Proving the ground-state spin of a hexagonal bipyramid as the repulsion varies

The eight sites have one orbital each, and the 18 bonds are 1–2–…–7, 1–6, 1–7, 1–8, 2–7, 2–8, 3–7, 3–8, 4–7, 4–8, 5–7, 5–8 and 6–8. The Hamiltonian is H = −t Σ hᵢⱼ + U Σ nᵢ↑nᵢ↓, where hᵢⱼ = Σσ (c†ᵢσ cⱼσ + h.c.) hops along a bond. Here t = −1, so energies are in units of |t|.

E(S) is the finite model's lowest energy with six electrons and total spin S. Which spin is lowest at each point of 6 ≤ U ≤ 16?

Lower bounds are rounded down (after a tiny safety margin that can shift even round values), intervals where the spin is proved are rounded inwards, and those that contain a crossing outwards. Percentages come from the printed intervals.

The one-electron levels are −2.606, −2, −1 (twice), 0, 1 (twice) and 4.606, so six free electrons leave an open shell, with two in the two orbitals at −1. Values on a grid prove nothing in between, but each E is a minimum of functions linear in U, and so is concave. It therefore lies above the chord through any two lower bounds, between their points, and below the straight line ⟨H(U)⟩ of any one trial state, whose slope is that state's number of doubly occupied sites. The lower bounds below come from verified Cholesky factorizations (the numbers of multiplets are 1176 for S = 0 and 1512 for S = 1; 6.6 s in all), and the lines from the lowest state at each point, rounded upwards.

U | E(0) ≥ | line above E(0) | E(1) ≥ | line above E(1) | other spins ≥
6 | −7.6710 | −8.7755 + 0.1841U | −7.8649 | −9.3697 + 0.2509U | −6.8444
8 | −7.3797 | −8.3015 + 0.1153U | −7.4633 | −8.7406 + 0.1597U | −6.6356
10 | −7.1890 | −7.9778 + 0.0789U | −7.2001 | −8.2819 + 0.1082U | −6.4932
10.5 | −7.1512 | −7.9122 + 0.0725U | −7.1484 | −8.1882 + 0.0991U | −6.4646
12 | −7.0545 | −7.7427 + 0.0574U | −7.0170 | −7.9461 + 0.0775U | −6.3909
16 | −6.8773 | −7.4244 + 0.0342U | −6.7810 | −7.4987 + 0.0449U | −6.2550

The lines above E(0) from U = 12 and 16 meet at U ≈ 13.720, at a height of −6.9552. The nearest rival chord, under E(1), is at −6.9155 there and clears both ends too, so S = 0 on that whole interval. Between U = 10 and 10.5, the chord under E(0) minus the line −8.2819 + 0.1082U above E(1) goes from 0.0109 to −0.0054, which gives S = 1 from 10 up to 10.334. Between U = 10.5 and 10, the chord under E(1) minus the line −7.9122 + 0.0725U above E(0) goes from 0.00255 to −0.0129, which gives S = 0 from 10.5 down to 10.42. The points were chosen one at a time, each near the middle of a long stretch that was still open. Using every interval's chords and the lines from its two ends, they decide this much:

point added | proved | share of the range left open
6 and 16 | S = 1 on (6, 7.12); S = 0 on (14.71, 16) | 76%
12 | S = 1 on (6, 7.3); S = 0 on (11.57, 16) | 43%
10 | S = 1 on (6, 7.48) and (9.12, 10.26); S = 0 on (10.9, 16) | 23%
8 | S = 1 on (6, 10.26); S = 0 on (10.9, 16) | 6.4%
10.5 | S = 1 on (6, 10.34); S = 0 on (10.42, 16) | 0.80%

The triplet and the singlet cross somewhere in 10.34 ≤ U ≤ 10.42. At U = 10.5 their lines' slopes are 0.0991 and 0.0725, so raising U favours the singlet.